Casimir bounds for Mn₁₂ as a cubane inside an eight-membered ring

Sites 1, 2, 3, 4 are Mn⁴⁺ (s = 3/2); sites 5…12 are Mn³⁺ (s = 2). H = Σ J Sᵢ·Sⱼ over 26 bonds (model values, cm⁻¹):
J = 150 on 1–5, 2–7, 3–9, 4–11
J = 60 on 1–2, 1–3, 1–4, 1–6, 1–12, 2–3, 2–4, 2–6, 2–8, 3–4, 3–8, 3–10, 4–10, 4–12
J = −45 on 5–6, 5–12, 6–7, 7–8, 8–9, 9–10, 10–11, 11–12
Bound E₀, the lowest of its 1.0×10⁸ energies, by splitting H into solvable pieces.

Bounds, including those in the coupled state's steps, are rounded outwards (lower ones down, upper ones up). Gaps, the slack and its shares come from the printed numbers.

If H is a sum of pieces, E₀ is at least the sum of their lowest eigenvalues. S(A) sums the spins on the sites A, so S(A)² = Σ s(s+1) + 2Σ Sᵢ·Sⱼ. Two such spins of sizes a and b, coupled to c (written a ⊗ b → c), have S(A)·S(B) = [c(c+1) − a(a+1) − b(b+1)]/2. Images are under the 8 symmetries generated by (2 4)(6 12)(7 11)(8 10) and (1 2)(3 4)(5 7)(8 12)(9 11).

Minimizing each bond, E₀ ≥ −6×60×(3/2)×(3/2 + 1) − 4×150×(3/2)×(2 + 1) − 8×60×(3/2)×(2 + 1) − 8×45×2×2 = −7650. That would need S₁·S(2…6,12) = −3×3.75 − 3×4.5 = −24.75, below its minimum −17.25.

A star is a site with some of its neighbours. A linear program shares the couplings among stars:
  30 S₁·S(2,3,4,5) ≥ −30×(3/2)×(13/2 + 1) = −337.5; likewise S₂·S(1,3,4,7), S₃·S(1,2,4,9) and S₄·S(1,2,3,11)
  60 S₁·S(5,6) ≥ −60×(3/2)×(4 + 1) = −450 [8 images]
  −45 S₅·S₆ ≥ −45×2×2 = −180; likewise S₅·S₁₂, S₆·S₇, S₇·S₈, S₈·S₉, S₉·S₁₀, S₁₀·S₁₁ and S₁₁·S₁₂
Pairs in several pieces get their full J: 2×30 = 60 on 1–2, 1–3; 2×60 + 30 = 150 on 1–5 (and pairs equivalent by symmetry). So E₀ ≥ −4×337.5 − 8×450 − 8×180 = −6390. No weights do better: ⟨Sᵢ·Sⱼ⟩ = −2.25 on 1–2, 1–3; −4.5 on 1–5; −3 on 1–6; 4 on 5–6 (and images) obeys all such inequalities at this energy. But it makes S(1,2,3,4)² = 15 + 2×(−6×2.25) = −12, below its minimum 0.

Adding triangles and tetrahedra:
  30 S(1,2,3,4)² ≥ 0
  60 S₁·S(5,6) ≥ −60×(3/2)×(4 + 1) = −450 [8 images]
  30 S₁·S₅ ≥ −30×(3/2)×(2 + 1) = −135; likewise S₂·S₇, S₃·S₉ and S₄·S₁₁
  −45 S₅·S₆ ≥ −45×2×2 = −180; likewise S₅·S₁₂, S₆·S₇, S₇·S₈, S₈·S₉, S₉·S₁₀, S₁₀·S₁₁ and S₁₁·S₁₂
Pairs in several pieces get their full J: 2×60 + 30 = 150 on 1–5 (and pairs equivalent by symmetry). Subtract the squares' s(s+1) terms, 120×3.75 = 450. So E₀ ≥ −8×450 − 4×135 − 8×180 − 450 = −6030. Bicliques such as S(1,2)·S(3,4,6) gain nothing.

S(A)², S(B)² and S(A)·S(B) commute, so mixed pieces are solvable too, bonded or not:
  −(135/11) S(1,5)·S(6,7,11,12) + (45/2) S(1,5)² + (45/44) S(6,7,11,12)² is least at 3/2 ⊗ 8 → 19/2: −(135/11)×12 + (45/2)×(15/4) + (45/44)×72 = 945/88 [4 images]
  (375/11) S₁·S(3,5,6,12) + (75/22) S(3,5,6,12)² is least at 3/2 ⊗ 15/2 → 6: (375/11)×(−51/4) + (75/22)×(255/4) = −19125/88 [4 images]
  −(45/22) S(1,5)·S(3,8,10) + (345/176) S(1,5)² + (15/44) S(3,8,10)² is least at 5/2 ⊗ 11/2 → 8: −(45/22)×(55/4) + (345/176)×(35/4) + (15/44)×(143/4) = 855/704 [4 images]
  −(105/22) S₆·S(1,4,5,12) + (75/44) S(1,4,5,12)² is least at 2 ⊗ 2 → 4: −(105/22)×4 + (75/44)×6 = −195/22 [8 images]
  (585/22) S₁·S(2,5,6) + (195/44) S(2,5,6)² is least at 3/2 ⊗ 9/2 → 3: (585/22)×(−33/4) + (195/44)×(99/4) = −1755/16 [8 images]
  −(45/11) S(1,5)·S(3,9) + (615/176) S(1,5)² + (615/176) S(3,9)² is least at 1/2 ⊗ 1/2 → 1: −(45/11)×(1/4) + (615/176)×(3/4) + (615/176)×(3/4) = 135/32 [2 images]
  −(540/11) S₆·S(5,7) + (135/11) S(5,7)² is least at 2 ⊗ 4 → 6: −(540/11)×8 + (135/11)×20 = −1620/11 [4 images]
  −(15/22) S₁·S₉ ≥ −(15/22)×(3/2)×2 = −45/22; likewise S₂·S₁₁, S₃·S₅ and S₄·S₇
Pairs in several pieces get their full J: 2×585/22 + 2×75/22 = 60 on 1–2; 2×375/11 − 2×45/22 − 45/11 = 60 on 1–3; 45 + 375/11 + 2×585/22 + 615/88 + 345/88 + 2×75/22 = 150 on 1–5; 375/11 + 585/22 + 195/22 + 2×75/22 + 15/22 − 105/22 − 135/11 = 60 on 1–6; 195/22 + 75/22 − 135/11 = 0 on 1–7; 75/11 − 45/22 − 105/22 = 0 on 1–8; 75/11 − 15/22 − 45/22 − 45/11 = 0 on 1–9; 195/22 + 75/11 + 75/22 + 45/22 − 105/22 − 135/11 − 540/11 = −45 on 5–6; 270/11 − 2×135/11 = 0 on 5–7; 45/22 − 45/22 = 0 on 5–8; 2×45/22 − 45/11 = 0 on 5–9; 75/11 + 45/22 + 15/22 − 2×105/22 = 0 on 6–8 (and pairs equivalent by symmetry). Subtract the squares' s(s+1) terms, (2085/11)×(15/4) + (4050/11)×6 = 128475/44. So E₀ ≥ 4×945/88 − 4×19125/88 + 4×855/704 − 8×195/22 − 8×1755/16 + 2×135/32 − 4×1620/11 − 4×45/22 − 128475/44 = −58065/11.

Any state's mean energy bounds E₀ from above. A collinear state with 5…12 down frustrates 1–2, 1–3, 1–4, 2–3, 2–4, 3–4 and gives −4×450 − 16×180 + 6×135 = −3870. In a coupled state Sᵢ acts as gᵢS(A) (projection theorem), with g = 1 at first. Joining A to B adds the energy K times the product S(A)·S(B), where K = Σ J gᵢgⱼ over the bonds between them:
  Align S(5,12) to 4: g = 1/2, inner bonds −45×4 = −180.
  Align S(6,7) to 4: g = 1/2, inner bonds −45×4 = −180.
  Align S(8,9) to 4: g = 1/2, inner bonds −45×4 = −180.
  Align S(10,11) to 4: g = 1/2, inner bonds −45×4 = −180.
  S₂ with S(6,7), 3/2 ⊗ 4 → 5/2: product (8.75 − 3.75 − 20)/2 = −7.5, K = 60×(1/2) + 150×(1/2) = 105, energy −787.5; g scales by (3.75 − 7.5)/8.75 = −3/7 and 10/7.
  S₁ with S(5,12), 3/2 ⊗ 4 → 5/2: product (8.75 − 3.75 − 20)/2 = −7.5, K = 150×(1/2) + 60×(1/2) = 105, energy −787.5; g scales by (3.75 − 7.5)/8.75 = −3/7 and 10/7.
  S₃ with S(8,9), 3/2 ⊗ 4 → 5/2: product (8.75 − 3.75 − 20)/2 = −7.5, K = 60×(1/2) + 150×(1/2) = 105, energy −787.5; g scales by (3.75 − 7.5)/8.75 = −3/7 and 10/7.
  S₄ with S(10,11), 3/2 ⊗ 4 → 5/2: product (8.75 − 3.75 − 20)/2 = −7.5, K = 60×(1/2) + 150×(1/2) = 105, energy −787.5; g scales by (3.75 − 7.5)/8.75 = −3/7 and 10/7.
  S(1,5,12) with S(4,10,11), 5/2 ⊗ 5/2 → 5: product (30 − 8.75 − 8.75)/2 = 6.25, K = 60×(−3/7)×(−3/7) + 60×(−3/7)×(5/7) − 45×(5/7)×(5/7) = −1485/49, energy < −189.4; g scales by 1/2 and 1/2.
  S(2,6,7) with S(3,8,9), 5/2 ⊗ 5/2 → 5: product (30 − 8.75 − 8.75)/2 = 6.25, K = 60×(−3/7)×(−3/7) + 60×(−3/7)×(5/7) − 45×(5/7)×(5/7) = −1485/49, energy < −189.4; g scales by 1/2 and 1/2.
  S(1,4,5,10,11,12) with S(2,3,6,7,8,9), 5 ⊗ 5 → 10: product (110 − 30 − 30)/2 = 25, K = 4×60×(−3/14)×(−3/14) + 2×60×(−3/14)×(5/14) − 2×45×(5/14)×(5/14) = −135/14, energy −3375/14.
So E₀ ≤ −4×180 − 4×787.5 − 2×189.4 − 3375/14 < −4489.8, with S = 10.

method | certified E₀ | relative gap to −4792.2
26 bonds | ≥ −7650.0 | 60%
+ 288 stars | ≥ −6390.0 | 33%
+ 17 triangles and tetrahedra | ≥ −6030.0 | 26%
+ 27 bicliques | ≥ −6030.0 | 26%
38 pieces as above | ≥ −5278.7 | 10%
best mixed pieces found on pairs, ≤ 6 connected sites, stars or bicliques (0.4 s) | ≥ −5224.8 | 9.0%
SDP, ⟨O†O⟩ ≥ 0 for O linear in the spins (13 moments, <0.1 s) | ≥ −6438.3 | 34%
SDP, O quadratic (330 moments, 1 s) | ≥ −4846.1 | 1.1%
collinear | ≤ −3870.0 | 19%
coupled | ≤ −4489.8 | 6.3%
matrix-product state (80 multiplets kept, S = 10, 7 s) | ≤ −4792.2 | 0

Uncertified ⟨Sᵢ·Sⱼ⟩, averaged over images, in the matrix-product state (coupled state in brackets): 0.83 (1.15) on 1–2, 0.07 (1.15) on 1–3, −3.97 (−3.75) on 1–5, −2.76 (−2.83) on 1–6, 3.60 (3.59) on 5–6. The last split's slack, −4792.2 + 5278.7 = 486.5, divides among its pieces by how far their means in that state (from unrounded correlations) exceed their minima:
piece | mean | minimum | share with images
−(135/11) S(1,5)·S(6,7,11,12) + 22.5 S(1,5)² + (45/44) S(6,7,11,12)² | 54 | 945/88 | 36%
(585/22) S₁·S(2,5,6) + (195/44) S(2,5,6)² | −92.3 | −109.6875 | 29%
(375/11) S₁·S(3,5,6,12) + (75/22) S(3,5,6,12)² | −195.5 | −19125/88 | 18%
−(105/22) S₆·S(1,4,5,12) + (75/44) S(1,4,5,12)² | −3.4 | −195/22 | 9%
−(540/11) S₆·S(5,7) + (135/11) S(5,7)² | −144.1 | −1620/11 | 3%
−(45/11) S(1,5)·S(3,9) + (615/176) S(1,5)² + (615/176) S(3,9)² | 10.5 | 135/32 | 3%
−(15/22) S₁·S₉ | 0.5 | −45/22 | 2%
−(45/22) S(1,5)·S(3,8,10) + (345/176) S(1,5)² + (15/44) S(3,8,10)² | 3.4 | 855/704 | 2%
Rounding makes the shares total 102%.